Choosing moments to bound the energy of a seven-site cluster with 11 bonds in the extended Hubbard model

The seven sites have one orbital each, and the 11 bonds are 1–2–3–4–5–6, 1–3, 2–5, 2–7, 3–6, 3–7 and 4–6. The Hamiltonian is H = −t Σ hᵢⱼ + U Σ nᵢ↑nᵢ↓ + V Σ (nᵢ − 1)(nⱼ − 1), where hᵢⱼ = Σσ (c†ᵢσ cⱼσ + h.c.) hops along a bond. Here t = 1, U = 6 and V = 3 on the bonds, so energies are in units of t.

E₀ is the lowest energy of this finite lattice model with nine electrons. Which of 11 families of constraints raise a lower bound on it most?

Bounds are rounded outwards (lower ones down, upper ones up), and in the table of candidates, shares between 1.5% and 2% are rounded down. Unless stated otherwise, gaps and percentages come from the printed numbers.

The one-electron levels are −3.346, −1.443, −0.111, 0, 1, 1.717 and 2.182, so nine free electrons leave an open shell, with one in the orbital at 1, at a total of −8.80. With the interaction, the best determinant found gives E₀ ≤ 4.57215, and a Lanczos vector of spin 1/2 over 735 determinants gives E₀ ≤ 4.00510. Their difference, 0.56705, serves as the correlation energy.

A ground state chosen with total Sᶻ = ½ makes the matrix ⟨A†B⟩ positive semidefinite for A, B in any list of operators, and has ⟨A†(Σnᵢ − 9)⟩ = ⟨A†(Sᶻ − ½)⟩ = 0, so the least ⟨H⟩ under these conditions is a lower bound. The first list has 1, cᵢσ, nᵢ, nᵢ↑nᵢ↓, cᵢ↑cᵢ↓, the spins Sᵢ and their adjoints. Averaging over the four permutations of the sites that preserve H leaves 165 unknown moments, and the bound is 0.51326. No state has the optimal moments found. They make site 2 empty, single and double with probabilities p₀ = 0.500, p₁ = 0.000 and p₂ = 0.500, for which Cauchy–Schwarz limits √(⟨h₁₂⟩² + ⟨h₂₃⟩² + ⟨h₂₅⟩² + ⟨h₂₇⟩²) to √(8p₁)(√p₀ + √p₂) = 0.00, yet they have √(0.779² + 0.036² + 1.590² + 0.779²) = 1.93.

At site 4 the equations of motion are
  [c₄↑, H] = −c₃↑ − c₅↑ − c₆↑ + 6n₄↓c₄↑ + φc₄↑,
  [n₄↓c₄↑, H] = 6n₄↓c₄↑ + φn₄↓c₄↑ − (n₄↓c₃↑ − S⁻₄c₃↓ + c†₃↓c₄↑c₄↓) − (n₄↓c₅↑ − S⁻₄c₅↓ + c†₅↓c₄↑c₄↓) − (n₄↓c₆↑ − S⁻₄c₆↓ + c†₆↓c₄↑c₄↓),
where φ = 3(n₃ − 1) + 3(n₅ − 1) + 3(n₆ − 1) is the potential of the other sites.
They suggest some of these 11 candidates, each taken together with adjoints, spin-rotated images and i ↔ j:
- Hubbard operators: nᵢ↓cᵢ↑ on the 7 sites
- hops: Σσ c†ᵢσ cⱼσ on the 11 bonds
- singlet pairs: cᵢ↑cⱼ↓ − cᵢ↓cⱼ↑ on the 11 bonds
- spin-dressed electrons: Sᶻᵢcⱼ↑ + S⁻ᵢcⱼ↓ on the 11 bonds
- charge-dressed electrons: nᵢcⱼ↑ on the 11 bonds
- pair-dressed holes: c†ⱼ↓cᵢ↑cᵢ↓ on the 11 bonds
- spin-3/2 operators: S⁺ᵢcⱼ↓ on the 11 bonds
- spin-dressed Hubbard operators: Sᶻᵢ(nⱼ↓ − ½)cⱼ↑ + S⁻ᵢ(nⱼ↑ − ½)cⱼ↓ on the 11 bonds
- distant spin dressings: Sᶻᵢcₖ↑ + S⁻ᵢcₖ↓ on the 10 pairs i, k two bonds apart
- two-site density matrices: ρ ⪰ 0 on the 11 bonds
- three-site density matrices: ρ ⪰ 0 on the 19 connected triples

Each round tries every candidate left. The table gives the share of the remaining gap that it closes, and the best is kept. A row ends when its family is kept. We stop after six rounds. Figures for sets whose bounds aren't printed use unrounded values.

candidate | round 1 | round 2 | round 3 | round 4 | round 5 | round 6
Hubbard operators | 17% | 4% | 5% | 36% | 34%
hops | 48% | 51%
singlet pairs | 5% | 1.8% | 0.2% | <0.1% | 1% | 0.4%
spin-dressed electrons | 9% | 6% | 18% | 39%
charge-dressed electrons | 56% | 38% | 26%
pair-dressed holes | 9% | 3% | 12% | 19% | 23% | 25%
spin-3/2 operators | 6% | 7% | 18% | 19% | 12% | 12%
spin-dressed Hubbard operators | 2% | 3% | 9% | 18% | 11% | 17%
distant spin dressings | 3% | 1.6% | 3% | 5% | 18% | 24%
two-site density matrices | 25% | 0% | 0% | 0% | 0% | 0%
three-site density matrices | 63%

round | added | moments | largest block | seconds for the kept set | E₀ ≥ | gap/correlation energy
1 | three-site density matrices | 1772 | 14 | 4.8 | 2.71912 | 227%
2 | hops | 1807 | 27 | 5.3 | 3.38000 | 110%
3 | charge-dressed electrons | 1899 | 27 | 4.9 | 3.53941 | 82%
4 | spin-dressed electrons | 2149 | 31 | 7.5 | 3.71986 | 50%
5 | Hubbard operators | 2181 | 36 | 7.6 | 3.81749 | 33%
6 | pair-dressed holes | 2587 | 49 | 11 | 3.86349 | 25%

The Hubbard operators work together with the charge-dressed electrons: they raise the bound by 0.031 in round 3, but by 0.168 in round 4. Once the three-site density matrices are in, the gain from charge-dressed electrons falls from 1.955 to 0.486. Leaving one family out of the final set multiplies its gap by 1.72 (three-site density matrices), 1.22 (hops), 2.7 (charge-dressed electrons), 1.72 (spin-dressed electrons), 1.55 (Hubbard operators) and 1.32 (pair-dressed holes).

Here are some uncertified moments of the optima found, beside the symmetry-averaged trial state's.

moment | round 1 | round 2 | round 6 | trial state
⟨n₁⟩ | 1.701 | 1.739 | 1.770 | 1.781
⟨n₂⟩ | 1.028 | 0.948 | 0.898 | 0.888
⟨n₃⟩ | 0.598 | 0.589 | 0.569 | 0.559
⟨n₄⟩ | 1.421 | 1.407 | 1.365 | 1.332
⟨n₅⟩ | 1.131 | 1.171 | 1.263 | 1.326
⟨n₁↑n₁↓⟩ | 0.706 | 0.742 | 0.773 | 0.785
⟨n₂↑n₂↓⟩ | 0.250 | 0.210 | 0.150 | 0.134
⟨n₃↑n₃↓⟩ | 0.094 | 0.098 | 0.073 | 0.067
⟨n₄↑n₄↓⟩ | 0.442 | 0.423 | 0.384 | 0.352
⟨n₅↑n₅↓⟩ | 0.297 | 0.340 | 0.350 | 0.367
⟨h₁₂⟩ | 0.652 | 0.653 | 0.644 | 0.642
⟨h₁₃⟩ | 0.799 | 0.709 | 0.754 | 0.821
⟨h₂₃⟩ | 0.256 | 0.313 | 0.174 | 0.018
⟨h₂₅⟩ | 1.344 | 1.211 | 1.263 | 1.448
⟨h₃₄⟩ | 0.796 | 0.800 | 0.760 | 0.801
⟨S₁·S₂⟩ | −0.021 | −0.032 | −0.035 | −0.038
⟨S₁·S₃⟩ | −0.070 | −0.056 | −0.058 | −0.067
⟨S₂·S₃⟩ | −0.002 | 0.001 | 0.003 | 0.016
⟨S₂·S₅⟩ | −0.262 | −0.268 | −0.310 | −0.374

The mean occupations per one-electron orbital, each rounded on its own, are:

level | round 1 | round 2 | round 6 | trial state
−3.346 | 1.967 | 1.957 | 1.931 | 1.921
−1.443 | 1.920 | 1.906 | 1.843 | 1.822
−0.111 | 1.560 | 1.490 | 1.585 | 1.764
0.000 | 1.922 | 1.927 | 1.978 | 1.987
1.000 | 1.234 | 1.220 | 1.093 | 1.000
1.717 | 0.370 | 0.470 | 0.403 | 0.322
2.182 | 0.027 | 0.030 | 0.166 | 0.183

With the multipliers checked in interval arithmetic, the families kept give 3.86349 ≤ E₀ ≤ 4.00510. For other values of V, here is the bracket with the first list and Hubbard operators, and the share of it that one more family closes.

V | 0 | 0.75 | 1.5 | 6
E₀ ≤ | 5.737 | 5.794 | 5.647 | −8.514
E₀ ≥ | 5.078 | 4.707 | 4.100 | −12.430
hops | 0% | 18% | 26% | 43%
singlet pairs | 0.5% | 0.3% | 0% | 8%
spin-dressed electrons | 76% | 34% | 14% | 17%
charge-dressed electrons | 40% | 66% | 73% | 93%
pair-dressed holes | 16% | 12% | 8% | 14%
spin-3/2 operators | 7% | 4% | 2% | 14%
spin-dressed Hubbard operators | 46% | 21% | 8% | 12%
distant spin dressings | 14% | 8% | 4% | 10%
two-site density matrices | 28% | 25% | 18% | 62%
three-site density matrices | 57% | 66% | 66% | 94%